Ising model on the stretched diamond lattice, with J₁, J₂, J₃, J₄ and h

The infinite stretched diamond lattice has sites (0,0,0), (1,1,1), repeated with periods (2,2,0), (2,−2,0) and (2,0,2), with metric R² = x² + y² + 3z². Each site has a spin σ = ±1, and H = Σ J σᵢσⱼ − Σ h σᵢ, counting each pair once, with couplings labelled by symmetry class.

class | R² | example | pairs per site
1 | 5 | (0,0,0) to (1,1,1) | 2
2 | 8 | (0,0,0) to (2,2,0) | 2
3 | 13 | (0,0,0) to (−3,1,1) | 4
4 | 16 | (0,0,0) to (2,0,2), Δz = ±2 | 4

Bound the ground-state energy per site, E₀, for (J₁, J₂, J₃, J₄, h) = (12, 13, 6, 8, 112), (4, 3, −1, 2, 27), (5, −2, −2, 1, 14) and (3, 2, 1, 1, 8).

With spatial averages M = ⟨σ⟩ and C = ⟨σᵢσⱼ⟩, the energy per site is E = 2J₁C₁ + 2J₂C₂ + 4J₃C₃ + 4J₄C₄ − hM. An inequality that holds in every state of a small cluster can be averaged over all the cluster's symmetry images. That makes it a linear constraint on these moments in any configuration, periodic or not. Below, a, b, c, … are the values on a cluster's sites, in order, and brackets give the classes of their pairs. Each step adds a constraint that the last optimum violates, and minimizes E again. The steps were picked from a wider search, with the final certificate known.

For (12, 13, 6, 8, 112), E = −112M + 24C₁ + 26C₂ + 24C₃ + 32C₄. Term by term, E ≥ −218 at the moments (M, C₁, C₂, C₃, C₄) = (1, −1, −1, −1, −1).
On the pair a (0,0,0), b (2,0,2) [in class 4], L₁ = ⟨(1−a)(1−b)⟩ = 1 − 2M + C₄ ≥ 0. It was −2 at the last optimum; now linear programming gives E ≥ −154 at (1, −1, −1, −1, 1).
On (0,0,0), (2,2,0) [in class 2], L₂ = ⟨(1−a)(1−b)⟩ = 1 − 2M + C₂ ≥ 0. It was −2; now E ≥ −106 at (0, −1, −1, −1, −1).
On the triangle a (0,0,0), b (−3,1,1), c (0,2,2) [ab, bc in class 3; ac in 4], ⟨(a+b+c)²⟩ = 3 + 4C₃ + 2C₄ ≥ 1, as the sum is odd, so L₃ = 1 + 2C₃ + C₄ ≥ 0. It was −2; now E ≥ −102 at (1, −1, 1, −1, 1).
On (0,0,0), (1,1,1) [in class 1], L₄ = ⟨(1−a)(1−b)⟩ = 1 − 2M + C₁ ≥ 0. It was −2; now E ≥ −82 at (0, −1, −1, 0, −1).
On (0,0,0), (1,1,1), (2,0,2) [ab, bc in 1; ac in 4], (a+b+c)² ≥ 1 gives L₅ = 1 + 2C₁ + C₄ ≥ 0. It was −2; now E ≥ −218/3 at (1/3, −1/3, −1/3, −1/3, −1/3).
On a (0,0,0), b (−2,2,0), c (1,1,1), d (−2,0,2), e (0,2,2) [ac, ce in 1; ab, de in 2; bc, cd in 3; ad, ae, bd, be in 4], ⟨(a+b+c+d+e−2)²⟩ = 9 − 20M + 4C₁ + 4C₂ + 4C₃ + 8C₄ ≥ 1, so L₆ = 2 − 5M + C₁ + C₂ + C₃ + 2C₄ ≥ 0. It was −4/3; now E ≥ −386/7 at (1/7, −5/7, −5/7, −5/7, 3/7).
On a (0,0,0), b (−2,2,0), c (1,1,1), d (−1,3,1), e (−2,0,2) [ac, bd in 1; ab, cd in 2; ad, bc, ce, de in 3; ae, be in 4], ⟨(a+b+c+d+e−2)²⟩ = 9 − 20M + 4C₁ + 4C₂ + 8C₃ + 4C₄ ≥ 1, so L₇ = 2 − 5M + C₁ + C₂ + 2C₃ + C₄ ≥ 0. It was −8/7; now E ≥ −630/13 at (3/13, −7/13, −7/13, 1/13, 1/13).
On a (0,0,0), b (−1,−1,1), c (1,1,1), d (2,0,2), e (0,2,2) [ab, ac, cd, ce in 1; bc, de in 2; bd, be in 3; ad, ae in 4], ⟨(a+b+c+d+e−2)²⟩ = 9 − 20M + 8C₁ + 4C₂ + 4C₃ + 4C₄ ≥ 1, so L₈ = 2 − 5M + 2C₁ + C₂ + C₃ + C₄ ≥ 0. It was −8/13; now E ≥ −46 at (3/5, 1/5, 1/5, 1/5, 1/5).
The certificate is E + 46 = 6L₂ + 12L₆ + 4L₇ + 4L₈, in which no term is negative. From above, a search of periodic cells suggests σ = −1 only where 3x + z ≡ 0, 2 mod 12 (12-site cell). Per cell 12 of 24, 16 of 24, 24 of 48 and 24 of 48 pairs are antiparallel, and the moments are (1/3, 0, −1/3, 0, 0), so E₀ = −46.
Relative to the ordering energy (a uniformly random configuration’s energy minus this one’s), 46, the gap went 374%, 235%, 130%, 122%, 78%, 58%, 20%, 5.4%, 0, and dropping one constraint reopens it to 26% (L₂), 26% (L₆), 17% (L₇) or 5.4% (L₈). The simpler choice of σ = −1 only where 2x + z ≡ 0, 7 mod 8 (8-site cell) has moments (1/2, 1/4, 0, 1/4, 0), so the certificate's nonzero terms are L₇ = 1/4 and L₈ = 1/4, and it lies 4·(1/4) + 4·(1/4) = 2 above the lower bound.

For (4, 3, −1, 2, 27), E = −27M + 8C₁ + 6C₂ − 4C₃ + 8C₄. With L₁ to L₈, E ≥ −61/3 at (1/3, −1/3, −1/3, 1, −1/3).
On the sites of L₃, (a−b+c)² ≥ 1 gives L₉ = 1 − 2C₃ + C₄ ≥ 0. It was −4/3; now E ≥ −31/2 at (1/2, 0, 0, 1/2, 0).
On a (0,0,0), b (2,2,0), c (1,1,1), d (2,0,2), e (0,2,2) [ac, bc, cd, ce in 1; ab, de in 2; ad, ae, bd, be in 4], ⟨(a+b+c+d+e−2)²⟩ = 9 − 20M + 8C₁ + 4C₂ + 8C₄ ≥ 1, so L₁₀ = 2 − 5M + 2C₁ + C₂ + 2C₄ ≥ 0. It was −1/2; now E ≥ −71/5 at (3/5, 1/5, 1/5, 3/5, 1/5).
The certificate is E + 71/5 = (4/5)L₁ + (17/5)L₂ + (14/5)L₄ + 2L₉ + (13/5)L₁₀. Take σ = −1 only where 2x − y ≡ 0 mod 5 (10-site cell). Per cell 8 of 20, 8 of 20, 8 of 40 and 16 of 40 pairs are antiparallel, which matches the optimum, so E₀ = −71/5.
Relative to the ordering energy, 71/5, the gap went 43%, 9.2%, 0, and dropping one constraint reopens it to 2.5% (L₁), 48% (L₂), 20% (L₄), 11% (L₉) or 9.2% (L₁₀). For general couplings the multipliers are (2J₃ + 4J₄ + 2h − 8J₁ − 8J₂)/5 on L₁, (6J₂ + h − 4J₁ − 4J₃ − 8J₄)/5 on L₂, (2J₁ − 8J₂ − 8J₃ − 16J₄ + 2h)/5 on L₄, −2J₃ on L₉ and (4J₁ + 4J₂ + 4J₃ + 8J₄ − h)/5 on L₁₀. Varying h alone, the proof holds for 25 ≤ h ≤ 40. Above 40 the structure is beaten by σ = +1 everywhere, with moments (1, 1, 1, 1, 1).

For (5, −2, −2, 1, 14), E = −14M + 10C₁ − 4C₂ − 8C₃ + 4C₄. With L₁ to L₁₀, E ≥ −18 at (0, −1, 1, 1, 1).
On (0,0,0), (−2,2,0), (1,1,1) [ac in 1; ab in 2; bc in 3], (a−b+c)² ≥ 1 gives L₁₁ = 1 + C₁ − C₂ − C₃ ≥ 0. It was −2; now E ≥ −13 at (1/2, 0, 1/2, 1/2, 0).
The certificate is E + 13 = (5/4)L₁ + (9/2)L₄ + (7/4)L₉ + (1/2)L₁₀ + (9/2)L₁₁. Take σ = −1 only at (0,0,0), (−1,1,3), with periods (2,−2,0), (4,4,0), (2,2,4) (8-site cell). Per cell 8 of 16, 4 of 16, 8 of 32 and 16 of 32 pairs are antiparallel, which matches the optimum, so E₀ = −13.
Relative to the ordering energy, 13, the gap went 38%, 0, and dropping one constraint reopens it to 5.5% (L₁), 9.9% (L₄), 11% (L₉), 2.6% (L₁₀) or 38% (L₁₁). For general couplings the multipliers are (4J₃ + 8J₄ + 3h − 12J₁ − 14J₂)/8 on L₁, (2J₂ + 3h − 4J₁ − 12J₃ − 24J₄)/4 on L₄, (6J₂ + h − 4J₁ − 20J₃ − 8J₄)/8 on L₉, (4J₁ + 2J₂ + 4J₃ + 8J₄ − h)/4 on L₁₀ and (4J₁ − 6J₂ + 4J₃ + 8J₄ − h)/4 on L₁₁. Varying h alone, the proof holds for 32/3 ≤ h ≤ 16. Above 16 the structure is beaten by σ = +1 everywhere, with moments (1, 1, 1, 1, 1).

For (3, 2, 1, 1, 8), E = −8M + 6C₁ + 4C₂ + 4C₃ + 4C₄. With L₁ to L₁₁, E ≥ −42/5 at (−1/5, −1, −1, −1, 1).
On (0,0,0), (2,2,0), (3,−1,1) [ab in 2; ac, bc in 3], (a+b+c)² ≥ 1 gives L₁₂ = 1 + C₂ + 2C₃ ≥ 0. It was −2; now E ≥ −7 at (0, −1/2, −1, 0, 0).
On (0,0,0), (2,2,0), (1,1,1) [ac, bc in 1; ab in 2], (a+b+c)² ≥ 1 gives L₁₃ = 1 + 2C₁ + C₂ ≥ 0. It was −1; now E ≥ −98/15 at (1/15, −1/3, −1/3, −1/3, −1/3).
On the tetrahedron a (0,0,0), b (2,2,0), c (1,1,1), d (2,0,2) [ac, bc, cd in 1; ab in 2; ad, bd in 4], ⟨(a+b+c+d−1)²⟩ = 5 − 8M + 6C₁ + 2C₂ + 4C₄ ≥ 1, so L₁₄ = 2 − 4M + 3C₁ + C₂ + 2C₄ ≥ 0. It was −4/15; now E ≥ −6 at (1/7, −1/7, −5/7, −1/7, −1/7).
On the tetrahedron a (0,0,0), b (2,2,0), c (3,−1,1), d (1,1,1) [ad, bd in 1; ab, cd in 2; ac, bc in 3], ⟨(a+b+c+d−1)²⟩ = 5 − 8M + 4C₁ + 4C₂ + 4C₃ ≥ 1, so L₁₅ = 1 − 2M + C₁ + C₂ + C₃ ≥ 0. It was −2/7, but (1/17, −3/17, −7/17, −5/17, −7/17) still reaches −6.
On (2,−2,0), (0,0,0), (2,0,2) [ab in 2; ac, bc in 4], (a+b+c)² ≥ 1 gives L₁₆ = 1 + C₂ + 2C₄ ≥ 0. It was −4/17, but (0, −1/3, −1/3, −1/3, −1/3) still reaches −6.
On a (0,0,0), b (−2,2,0), c (−1,−1,1), d (1,1,1), e (−2,0,2), f (0,2,2) [ac, ad, ce, df in 1; ab, cd, ef in 2; bc, bd, cf, de in 3; ae, af, be, bf in 4], ⟨(a+b+c+d+e+f−1)²⟩ = 7 − 12M + 8C₁ + 6C₂ + 8C₃ + 8C₄ ≥ 1, so L₁₇ = 3 − 6M + 4C₁ + 3C₂ + 4C₃ + 4C₄ ≥ 0. It was −2; now E ≥ −22/5 at (1/5, −3/5, 1/5, −1/5, 1/5).
The certificate is E + 22/5 = (2/5)L₁₃ + (2/5)L₁₄ + (4/5)L₁₅ + (4/5)L₁₇. Take σ = −1 only where 2x + z ≡ 0, 2 mod 5 (10-site cell). Per cell 12 of 20, 16 of 20, 16 of 40 and 20 of 40 pairs are antiparallel, and the moments are (1/5, −1/5, −3/5, 1/5, 0), so E₀ = −22/5.
Relative to the ordering energy, 22/5, the gap went 91%, 59%, 48%, 36%, 36%, 36%, 0, and dropping one constraint reopens it to 9.6% (L₁₃), 1.4% (L₁₄), 2.3% (L₁₅) or 36% (L₁₇). The simpler choice of σ = −1 only where y ≡ 0, 3 mod 4 (4-site cell) has moments (0, 0, −1, 0, 0), so the certificate's nonzero term is L₁₄ = 1, and it lies (2/5)·1 = 2/5 above the lower bound.

The searches whose results were kept took 1 s.